Temple and Schur bounds for Ni₄ as a butterfly

All 4 sites are Ni²⁺ (s = 1). H = Σ J Sᵢ·Sⱼ over 5 bonds (model values, cm⁻¹):
J = 5 on 2–3
J = 4 on 1–3, 1–4, 2–4
J = −3 on 1–2
Bound E(S), the lowest energy of total spin S, and find the ground state's spin.

Bounds are rounded outwards (lower ones down, upper ones up), and the squared elements w and the terms of Schur's sum are rounded up. Errors and differences come from the printed numbers.

With S(…) summing spins, H is H₀ = −3 S₁·S₂ + 4 S(1,2)·S(3,4) plus V = S₂·S₃. If S(1,2) and S(3,4) have spins a and b, H₀ has Kambe's levels ε = −3.5 a(a+1) − 2 b(b+1) + 2 S(S+1) + 6. Also S₂·S₃ ≥ −1×(1 + 1) = −2.

By Weyl, a sector's nth level is at least its nth ε − 2; ρ is this bound for n = 2. Its first Kambe state has ⟨H⟩ = η ≥ E, where each bond of V adds J × projection factors × the dot product of the groups it joins. V's squared elements w to other states follow from 6j symbols, and only nonzero ones are listed. Temple gives E ≥ η − Σw/(ρ − η) if η < ρ. The Schur complement gives E ≥ L if L < ρ and Σ w/(ε − 2 − L) ≤ η − L.

S = 0, 3 multiplets: (a, b) = (2, 2) at ε = −27, (1, 1) at −5, (0, 0) at 6.
  η = −27 + 1×(1/2)×(1/2)×(−6) = −28.5, and ρ = −7.
  To (1, 1) at −5: w < 0.416667
  Temple: E ≥ −28.5 − 0.416667/21.5 ≥ −28.5194.
  Schur: L = −28.5194 works, as 0.416667/21.5194 ≤ 0.0193624 ≤ 0.0194.

S = 1, 6 multiplets: (a, b) = (2, 2) at ε = −23, (2, 1) at −15, (1, 2) at −9, (1, 1) at −1, …
  η = −23 + 1×(1/2)×(1/2)×(−5) = −24.25, and ρ = −17.
  To (2, 1) at −15: w = 3/16 = 0.1875
  To (1, 2) at −9: w = 3/16 = 0.1875
  To (1, 1) at −1: w = 5/16 = 0.3125
  Temple: E ≥ −24.25 − 0.6875/7.25 ≥ −24.3449.
  Schur: L = −24.3045 works, as 0.1875/7.3045 + 0.1875/13.3045 + 0.3125/21.3045 ≤ 0.02567 + 0.0141 + 0.01467 = 0.05444 ≤ 0.0545.

Diagonalization certifies −28.5181321 ≤ E(0) ≤ −28.5181320. Errors from that upper end, relative to η − E ≈ −28.5 + 28.518132 = 0.018132, with Schur and Ritz keeping the lowest Kambe states exactly:
  Weyl: ≥ −29 (2658%)
  Temple: ≥ −28.5194 (7.0%)
  1 state: ≥ −28.5194 (7.0%), ≤ −28.5 (100%)
  2 states: ≥ −28.5181340 (0.011%), ≤ −28.518101 (0.17%)
With the true second level, about −5.5968, in place of ρ, Temple's formula would give −28.5 − 0.416667/22.9032 ≈ −28.518193, an error of 0.34%.

For other spins Weyl gives E(2) ≥ −17 from (2, 2), E(3) ≥ −5 from (2, 2), E(4) ≥ 11 from (2, 2). So S = 0 is lowest, by between −24.3045 + 28.518132 = 4.213632 and −24.25 + 28.5181321 = 4.2681321 cm⁻¹.